The low levels of LiH₄⁶⁺ as a centred tetrahedron

Nucleus 1 (charge 3) is at the origin; nuclei 2–5 (charge 1) are 1.5 from the origin along (1,1,1), (1,−1,−1), (−1,1,−1) and (−1,−1,1). They are held fixed. An electron in ℝ³, at distances r₁, …, r₅ from them, has H = −½Δ − 3/r₁ − 1/r₂ − 1/r₃ − 1/r₄ − 1/r₅ in atomic units. Which levels lie below −2.10125, and in what order?

Bounds are rounded outwards (lower ones down, upper ones up). Gaps come from the printed bounds, as does the estimate's percentage error, which is rounded down.

The point group Td makes the sites within {2–5} equivalent. Its 5 symmetry sectors are named here by a function that belongs to each, about the centroid, (s) being the invariant one; (x²−y²) is 2-fold, and (x,y,z) and (z(x²−y²)) are 3-fold. The second level of (s) is called 2(s). One s orbital on each of the 5 sites spans 2×(s) and (x,y,z), and the 15 p orbitals span (s), 3×(x,y,z), (x²−y²) and (z(x²−y²)).

Charge 3 alone has shells at −9/2, −9/8 and −1/2, and the others add −2.67 at its site. First-order perturbation theory within each shell is uncertified, and its states needn't resemble the true ones. Matched to each sector's levels by rank, it puts 1(s) near −7.165, 1(x,y,z) near −3.400, 2(s) near −3.175, 2(x,y,z) near −1.828 and 1(x²−y²) near −1.785.

By Birman–Schwinger, the levels below −(2.05)²/2 are as many as the eigenvalues above 2.05 of Σ ZᵢPᵢₙ/n, where Zᵢ is site i's charge and Pᵢₙ projects on its shell n of Sturmians (hydrogen orbitals with exponent 2.05) in the inner product of −½Δ + 2.10125. Past shell N, replacing 1/n by 0 can only lower that count, and by 1/(N+1) only raise it. The larger count is finite once 7/(N+1) < 2.05, from N = 3 on. Interval arithmetic gives these numbers of levels in each sector, and of states in all:
N | (s) | (x,y,z) | (x²−y²) | others | states | time
2 | ≥1 | ≥0 | ≥0 | ≥0 | ≥1 | 10 ms
3 | 2–4 | 1–3 | 0–1 | 0 | 5–15 | 30 ms
4 | 2–3 | 1–2 | 0–1 | 0 | 5–11 | 40 ms
6 | 2 | 2 | 1 | 0 | 10 | 70 ms
So exactly 10 states, not counting spin, lie below −2.10125.

Moving the exponent from 2.05 until a count changes encloses each level E.
level | N=4 (0.1 s) | N=8 (0.2 s) | N=16 (3.5 s) | functions | last gap/(−E)
1(s) | [−7.64, −6.41] | [−7.25, −7.04] | [−7.183, −7.145] | 422 | 0.5%
2(s) | [−3.79, −2.84] | [−3.53, −3.39] | [−3.480, −3.457] | 422 | 0.7%
1(x,y,z) | [−3.72, −3.28] | [−3.655, −3.637] | [−3.6493, −3.6470] | 1036 | 0.06%
2(x,y,z) | [−2.59, −1.92] | [−2.448, −2.421] | [−2.4403, −2.4376] | 1036 | 0.1%
1(x²−y²) | [−2.28, −1.80] | [−2.2264, −2.2199] | [−2.22541, −2.22519] | 618 | 0.01%
Of 8 pairs of levels in different sectors, these columns order 6, 8 and 8. N = 16 proves 1(s) < 1(x,y,z) < 2(s) < 2(x,y,z) < 1(x²−y²).

The first excitation, to 1(x,y,z), costs between 3.49 and 3.54. Among the pairs of levels in different sectors that the first-order estimate orders, these bounds confirm 8 and reverse none. The estimate −1.828 for 2(x,y,z) is at least 25% too high.

With all lengths times 2, N = 16 gives 1(s) in [−5.89, −5.75], 1(x,y,z) in [−2.4799, −2.4752], 2(s) in [−2.503, −2.461], 2(x,y,z) in [−1.959, −1.948] and 1(x²−y²) in [−1.66639, −1.66593]. These enclosures don't show that any pair changes order.